Bounding an observable with 2-RDM conditions: 5 electrons in 5 orbitals of the radical O=CC[Si]=O

The radical C₂H₃O₂Si (SMILES O=CC[Si]=O, with its heavy atoms numbered from the left). Bond lengths in Å: C3–Si 1.94; Si–O5 1.51. We keep 5 electrons in 5 localized ROHF/6-31G orbitals of the doublet, and freeze the other 40. Filled in the mean field: 1 = σ(C3–Si), 2 = π(Si–O5). Half filled: 3 = sp(Si) + p(O5). Empty: 4 = π*(Si–O5), 5 = σ*(C3–Si).

H = Σ h_pq E_pq + ½ Σ (pq|rs)(E_pq E_rs − δ_qr E_ps), where E_pq = a_p†a_q + b_p†b_q, and a and b annihilate up and down electrons. Our bounds are for this finite model, defined by these rounded integrals, with h_pq = h_qp, (pq|rs) = (qp|rs) = (rs|pq) and all others zero. Repulsion integrals under 2 were replaced by their mean field. All energies are in millihartree.
h11 = −1978, h22 = −1831, h33 = −1556, h44 = −1482, h55 = −1332, h13 = −17, h14 = 2, h15 = 79, h24 = 76, h25 = −2, h35 = −1
(11|11) = 524, (11|22) = 236, (11|33) = 326, (11|44) = 311, (11|55) = 431, (22|22) = 596, (22|33) = 298, (22|44) = 387, (22|55) = 295, (33|33) = 365, (33|44) = 325, (33|55) = 319, (44|44) = 377, (44|55) = 319, (55|55) = 407
(12|12) = 5, (13|13) = 53, (14|14) = 27, (15|15) = 81, (23|23) = 10, (24|24) = 107, (25|25) = 6, (34|34) = 34, (35|35) = 46, (45|45) = 20
(11|13) = −51, (11|14) = −2, (11|15) = 18, (11|24) = 42, (11|35) = −67, (22|13) = 19, (22|15) = −36, (22|24) = −153, (22|25) = 2, (22|35) = 47, (33|13) = 35, (33|15) = −14, (33|24) = 10, (33|35) = 14, (44|13) = 29, (44|14) = −2, (44|15) = −44, (44|24) = −17, (44|35) = 16, (55|13) = −35, (55|15) = 13, (55|24) = 11, (55|35) = −32
(12|14) = 11, (12|23) = 4, (12|25) = −3, (12|34) = 9, (12|45) = −8, (13|15) = −41, (13|24) = 6, (13|35) = 29, (14|23) = 9, (14|25) = −7, (14|34) = 23, (14|45) = −18, (15|24) = −7, (15|35) = −31, (23|34) = 11, (23|45) = −4, (24|35) = −19, (25|34) = −4, (25|45) = 6, (34|45) = −8

We want two-sided bounds on A = E52², twice the amplitude for moving a pair from π(Si–O5) to σ*(C3–Si), in the lowest doublet. Which conditions matter for it? The variational 2-RDM (two-electron reduced density matrix) lower bound, or bootstrap, is a semidefinite program. Its unknowns are the one- and two-body moments (expectation values), and it minimizes ⟨H⟩ under conditions that the true state meets. The moments that it finds, the minimizer, need not be those of any state. They can be taken real, and averaged over spin rotations. For an open shell, averaging over rotations makes the program smaller but the bound weaker. We start with the sum rules ⟨N⟩ = 5, ⟨E_pq N⟩ = 5⟨E_pq⟩ and ⟨S²⟩ = ¾, and with ⟨O†O⟩ ≥ 0 for every O that removes two electrons (the P condition), adds two (Q) or moves one (G). To bound A, we minimize ⟨A⟩ or ⟨−A⟩ instead, with the ceiling ⟨H⟩ ≤ −5963.87, which is just above the energy of CI in the configurations 22100, 20120, 21110, 02102, 12101, 02201, 12020, 12002, 21011, 11210, 11111 and 02120. We build several such CI states with the help of the exact eigenvector, and pick one with a small error. At each step we try further conditions, going on to larger ones, up to a limit, if none gains much. We shortlist them by their results, and from that list keep the cheapest that narrows the range at least half as much as the best. Tables also give the gain in the energy bound.

For orbital 1, say, α1 = a1†a1, β1 = b1†b1, α1′ = 1 − α1, n1 = E11, m1 = 2 − n1, S1 is its spin, and z1, s1 and d1 project on zero, single and double occupation. A configuration lists the number of electrons in each orbital. We compare with a trial state, here the lowest doublet eigenvector, at −5964.617. Its main configurations, with their weights rounded down, are 22100 95.4%, 20120 2.3%, 21110 0.97%, 02102 0.36%, 12101 0.24%, 02201 0.14%. Numbers are computed in floating point unless they are called proved. Proved bounds are rounded outwards. Unproved energies and gains can be off by 1 in their last digit, as we round them so that they add up. Working uses the printed numbers, an expectation value given without working uses the unrounded moments, and a 0 may be a small number rounded.

The trial state has ⟨A⟩ = −0.0050. Adding λA to H, made Hermitian, would change its energy by λ⟨A⟩ − ½χλ² to second order, with χ = 1.32 per hartree. So actual states with a small extra energy g can shift ⟨A⟩ by about √(2χg). P, Q and G bound the energy by −5971.237, which is g = 7.367 below the ceiling, and that suggests a range of ±0.1395. Diagonalizing H + λA for all λ shows that actual doublet states within that g shift it by −0.1390 and +0.1390 at most.

Step 1. The range is −0.1904 to 0.2006, a width of 0.3910. We always look at the end that is further from the trial state's value. Here that is the upper end, the minimizer of ⟨−A⟩. We show a few of the moments, rounded, in units of 10⁻⁴. We mostly pick ones that differ a lot from the trial state's, or that A or a test below depends on.
moment | meaning | trial state | minimizer
d4 | π*(Si–O5) doubly occupied | 253 | 360
m1m2 | holes in σ(C3–Si) times holes in π(Si–O5) | 21 | 592
m2n4 | holes in π(Si–O5) times electrons in π*(Si–O5) | 1068 | 1503
m2n5 | holes in π(Si–O5) times electrons in σ*(C3–Si) | 26 | 612
S3·S4 | spin correlation of orbital 3 and π*(Si–O5) | 21 | 124
E51 | an electron from σ(C3–Si) to σ*(C3–Si) | −14 | −36
E52² | a pair from π(Si–O5) to σ*(C3–Si) | −50 | 2006
Against the trial state, the minimizer changes the terms of H that move no electrons by +21.23. Among the others, it saves most on moving an electron from σ(C3–Si) to σ*(C3–Si) (−5.14), then a pair from σ(C3–Si) to σ*(C3–Si) (−4.41), then a pair from σ(C3–Si) to π*(Si–O5) (−2.30).

To find the numbered tests, we scan thousands of simple inequalities at the minimizer, and pick a few that it breaks, favouring short ones with a large estimated gain.

(1) The spin of orbital 3 can couple to π*(Si–O5) only while that holds one electron, and S3·S4 is −¾ in a singlet and ¼ in a triplet. So S3·S4 ≤ ¼ s4.
⟨¼ s4 − S3·S4⟩ = ¼(83) − 124 ≈ −103, which is impossible. The trial state gives 9.

Erdahl's T2 condition is ⟨O†O + OO†⟩ ≥ 0 for any sum O of products of a creator followed by two annihilators. The three-body terms cancel.
(2) This tests the amplitude for moving a pair from π(Si–O5) to σ*(C3–Si) with the T2 operators u = b2†b1a5, v = a1†a2a5 and w = b5†b1a2, writing (u,v) for ⟨u†v + vu†⟩.
(u,u) = ⟨β1β2′α5 + β1′β2α5′⟩ = ⟨β1′ − β1′β2′ − β1′α5 + β2′α5⟩ = 171 − 144 − 162 + 153 = 18
(v,v) = ⟨α1′α2α5 + α1α2′α5′⟩ = ⟨α2′ − α1′α2′ + α1′α5 − α2′α5⟩ = 418 − 144 + 158 − 154 = 278
(w,w) = ⟨β1α2β5′ + β1′α2′β5⟩ = ⟨1 − β1′ − α2′ − β5 + β1′α2′ + β1′β5 + α2′β5⟩ = 10000 − 171 − 418 − 193 + 152 + 158 + 153 = 9681
(u,v) = ⟨a2†b2†b1a1⟩ = 26
(u,w) = ⟨−a5†b5†b2a2⟩ = −1003
(v,w) = ⟨−a5†b5†b1a1⟩ = 884
For O = 8u − 3v + w, (O,O) = 64(18) + 9(278) + 9681 − 48(26) + 16(−1003) − 6(884) = −9265, which is impossible. The trial state gives 9794.

T1 is like T2, but for products of three annihilators.
(3) This tests the amplitude for moving a pair from π(Si–O5) to σ*(C3–Si) with the T1 operators u = a2b2a4, v = a1b1a4 and w = a4a5b5.
(u,u) = ⟨α2β2α4 + α2′β2′α4′⟩ = ⟨α4 + α2′β2′ − α2′α4 − β2′α4⟩ = 402 + 379 − 390 − 362 = 29
(v,v) = ⟨α1β1α4 + α1′β1′α4′⟩ = ⟨α4 + α1′β1′ − α1′α4 − β1′α4⟩ = 402 + 149 − 132 − 138 = 281
(w,w) = ⟨α4α5β5 + α4′α5′β5′⟩ = ⟨1 − α4 − α5 − β5 + α4α5 + α4β5 + α5β5⟩ = 10000 − 402 − 193 − 193 + 115 + 112 + 190 = 9629
(u,v) = ⟨a2†b2†b1a1⟩ = 26
(u,w) = ⟨a5†b5†b2a2⟩ = 1003
(v,w) = ⟨a5†b5†b1a1⟩ = −884
For O = 8u − 3v − w, (O,O) = 64(29) + 9(281) + 9629 − 48(26) − 16(1003) + 6(−884) = −8586, which is impossible. The trial state gives 8864.

T2′ extends T2 by letting each of its two squares add its own single annihilators, on any of the same orbitals, to O. Braces limit O to some orbitals. Three sets in braces give the orbitals for each of O's three factors. We can ask that a few orbitals have a positive reduced density matrix, with only the electron numbers and spins that the other orbitals can complete. Its higher moments are new unknowns, shared with any other condition on those orbitals. The Brillouin conditions are ⟨[H, E_pq]⟩ = 0, which holds in any eigenstate.
A condition's cost is its number of Lagrange multipliers: one for an equation or inequality, and r(r + 1)/2 for each spin block with r rows, which makes 1000 for P, Q and G.
To search for good orbitals for a type of condition, we estimate the gains of many choices for the end that we look at, solve with up to three of the most promising, and list the best for that end. Other candidates may just take the orbitals of a numbered test. In all we solve with 15 conditions, and list 10.
condition | cost | energy gain | least ⟨A⟩ | greatest ⟨A⟩ | width
(1) alone | 1 | 0.293 | −0.1876 | 0.1935 | 0.3811
(2) alone | 1 | 0.000 | −0.1904 | 0.1821 | 0.3725
(2) with any coefficients | 6 | 0.026 | −0.1870 | 0.1808 | 0.3678
Brillouin conditions | 10 | 0.000 | −0.1903 | 0.2004 | 0.3907
density matrix of {3,4} | 15 | 0.299 | −0.1866 | 0.1926 | 0.3792
T1 on {4}{1,2,5}{1,2,5} | 51 | 0.344 | −0.1828 | 0.1822 | 0.3650
T2 on {1,5}†{3}{1,3,5} | 65 | 0.249 | −0.1840 | 0.1818 | 0.3658
T2′ on {2,4}†{3}{2,4} | 115 | 0.631 | −0.1849 | 0.1855 | 0.3704
(3) for every choice of orbitals | 120 | 0.140 | −0.1900 | 0.1828 | 0.3728
T1 on {2,3,4,5} | 220 | 1.272 | −0.1643 | 0.1598 | 0.3241
The Brillouin conditions close 0% of the energy gap, and under 1% of the range. We keep T1 on {2,3,4,5}.

Step 2. We look at the upper end, the minimizer of ⟨−A⟩.
moment | meaning | trial state | minimizer
z1 | σ(C3–Si) empty | 58 | 121
m1n4 | holes in σ(C3–Si) times electrons in π*(Si–O5) | 60 | 370
m2n5 | holes in π(Si–O5) times electrons in σ*(C3–Si) | 26 | 408
E51² | a pair from σ(C3–Si) to σ*(C3–Si) | −1223 | −1598
E52² | a pair from π(Si–O5) to σ*(C3–Si) | −50 | 1598

(4) W = S1·S3 − 2 S1·S5 vanishes unless σ(C3–Si) has an unpaired electron. If only orbital 3 has one too, W ≥ −¾, and if only 5 has, W ≥ −½. If both have, W is −¼ in the quartet and ¼ ± ½√7 in the doublets. So, rounding down, W ≥ −(9/8) s1.
⟨(9/8) s1 + S1·S3 − 2 S1·S5⟩ = (9/8)(25) + (−34) − 2(12) ≈ −29.9, which is impossible. The trial state gives 39.

(5) X = β1′ + α3 − α1′ takes integer values, so X(X − 1) ≥ 0.
⟨½X(X − 1)⟩ = ⟨α1′ − α1′β1′ − α1′α3 + β1′α3⟩ = 133 − 121 − 69 + 46 = −11, which is impossible. The trial state gives 21.1.

Doublet or quartet limits O to that spin. A triangle inequality says that the probabilities of an occupation pattern on three spin orbitals and of its opposite have a nonnegative sum.
We solve with 18 conditions, and list 10.
condition | cost | energy gain | least ⟨A⟩ | greatest ⟨A⟩ | width
(4) alone | 1 | 0.023 | −0.1641 | 0.1592 | 0.3233
Brillouin conditions | 10 | 0.024 | −0.1641 | 0.1592 | 0.3233
density matrix of {1,3} | 15 | 0.021 | −0.1643 | 0.1595 | 0.3238
(5) for every choice of orbitals | 20 | 0.008 | −0.1643 | 0.1596 | 0.3239
T1 on {1}{2,4}{1,3,5} | 65 | 0.891 | −0.1496 | 0.1437 | 0.2933
T2′ on {1,3,5}†{3}{5} | 84 | 0.023 | −0.1627 | 0.1561 | 0.3188
density matrix of {1,3,5} | 103 | 0.866 | −0.1382 | 0.1305 | 0.2687
T1 on {1,2,4,5} | 220 | 0.466 | −0.1571 | 0.1422 | 0.2993
all triangle inequalities | 240 | 0.012 | −0.1641 | 0.1596 | 0.3237
doublet T1 on {2,4}{2,3,5}{1,2,3,5} | 351 | 2.834 | −0.1225 | 0.1136 | 0.2361
We keep the density matrix of {1,3,5}.

Step 3. We look at the upper end, the minimizer of ⟨−A⟩.
moment | meaning | trial state | minimizer
m2n5 | holes in π(Si–O5) times electrons in σ*(C3–Si) | 26 | 335
n4n5 | electrons in π*(Si–O5) times electrons in σ*(C3–Si) | 26 | 235
E51² | a pair from σ(C3–Si) to σ*(C3–Si) | −1223 | −1442
E52² | a pair from π(Si–O5) to σ*(C3–Si) | −50 | 1305
E54² | a pair from π*(Si–O5) to σ*(C3–Si) | 11 | −207

(6) This tests the amplitude for moving a pair from π*(Si–O5) to σ*(C3–Si) with the T2 operators u = b4†b1a5, v = b5†b1a4 and w = a1†a4a5.
(u,u) = ⟨β1β4′α5 + β1′β4α5′⟩ = ⟨α5 + β1′β4 − β1′α5 − β4α5⟩ = 139 + 70 − 92 − 62 = 55
(v,v) = ⟨β1α4β5′ + β1′α4′β5⟩ = ⟨α4 − β1′α4 + β1′β5 − α4β5⟩ = 370 − 73 + 86 − 62 = 321
(w,w) = ⟨α1′α4α5 + α1α4′α5′⟩ = ⟨1 − α1′ − α4 − α5 + α1′α4 + α1′α5 + α4α5⟩ = 10000 − 125 − 370 − 139 + 70 + 86 + 55 = 9577
(u,v) = ⟨−a5†b5†b4a4⟩ = 103
(u,w) = ⟨a4†b4†b1a1⟩ = −345
(v,w) = ⟨−a5†b5†b1a1⟩ = 721
For O = 15u − 7v + w, (O,O) = 225(55) + 49(321) + 9577 − 210(103) + 30(−345) − 14(721) = −4393, which is impossible. The trial state gives 18566.

The stability condition is ⟨[O†, [H, O]]⟩ ≥ 0 for every combination O of the E_pq, which keeps N and S and so can't lower the energy.
We solve with 22 conditions, and list 10. From a long list like this one we also drop some at random, but never the best of all for that end.
condition | cost | energy gain | least ⟨A⟩ | greatest ⟨A⟩ | width
Brillouin conditions | 10 | 0.017 | −0.1382 | 0.1303 | 0.2685
density matrix of {1,4,5} | 103 | 0.115 | −0.1376 | 0.1183 | 0.2559
T1 on {1,3}{1,5}{2,4} | 126 | 1.321 | −0.1246 | 0.1144 | 0.2390
T2′ on {2,4}†{4}{1,3} | 146 | 0.340 | −0.1359 | 0.1280 | 0.2639
T2 on {1,4,5}†{1,4}{4,5} | 276 | 0.000 | −0.1382 | 0.1280 | 0.2662
stability condition | 325 | 0.000 | −0.1382 | 0.1305 | 0.2687
T2 on {4,5}†{2,4}{1,3,5} | 378 | 0.526 | −0.1333 | 0.1251 | 0.2584
T2 on {1,4,5} | 423 | 0.000 | −0.1382 | 0.1279 | 0.2661
all of T1 | 875 | 3.338 | −0.0819 | 0.0700 | 0.1519
T2′ on {3,4,5}†{2,4}{1,3,5} | 1252 | 0.695 | −0.1302 | 0.1215 | 0.2517
We keep all of T1.

Step 4. We look at the lower end, the minimizer of ⟨A⟩.
moment | meaning | trial state | minimizer
s3 | orbital 3 singly occupied | 9947 | 9911
m2n5 | holes in π(Si–O5) times electrons in σ*(C3–Si) | 26 | 124
E52² | a pair from π(Si–O5) to σ*(C3–Si) | −50 | −819
E31E51 | electrons from σ(C3–Si) to orbital 3 and from σ(C3–Si) to σ*(C3–Si) | 392 | 456
E42E53 | electrons from π(Si–O5) to π*(Si–O5) and from orbital 3 to σ*(C3–Si) | 408 | 576

We solve with 18 conditions, and list 10.
condition | cost | energy gain | least ⟨A⟩ | greatest ⟨A⟩ | width
Brillouin conditions | 10 | 0.000 | −0.0819 | 0.0700 | 0.1519
T1 on {1,2,3,4} | 220 | 0.000 | −0.0819 | 0.0700 | 0.1519
quartet T2 on {1,3,4,5} | 300 | 0.000 | −0.0818 | 0.0697 | 0.1515
stability condition | 325 | 0.000 | −0.0819 | 0.0700 | 0.1519
density matrix of {1,3,4,5} | 750 | 0.556 | −0.0696 | 0.0585 | 0.1281
quartet T2 | 1275 | 0.058 | −0.0812 | 0.0685 | 0.1497
T2′ on {1,2,3,4}†{4,5}{2,3,4,5} | 1921 | 0.206 | −0.0783 | 0.0674 | 0.1457
T2 on {1,2,3,4,5}†{1,2,3}{1,4,5} | 4475 | 0.117 | −0.0808 | 0.0680 | 0.1488
all of T2 | 9150 | 0.572 | −0.0700 | 0.0542 | 0.1242
all of T2′ | 10455 | 1.038 | −0.0544 | 0.0439 | 0.0983
We keep all of T2.

For comparison, we add whole conditions to P, Q and G in place of ours.
condition | cost | energy gap | width | width with the Brillouin conditions too
all of T1 | 875 | 1.264 | 0.1587 | 0.1587
all of T2′ | 10455 | 0.133 | 0.0999 | 0.0999

For the member of the multiplet with Sz = S, which S₊ annihilates, instead of the average over rotations, P, Q and G alone would cost 2795 and leave an energy gap of 2.216.

For the conditions that we kept, the Lagrange multipliers write A and −A as constants plus terms with nonnegative expectation values (sum-of-squares certificates, too long to print). Rounding them and the trial state, checking in exact arithmetic and rounding the result outwards proves −0.0701 ≤ ⟨A⟩ ≤ 0.0543.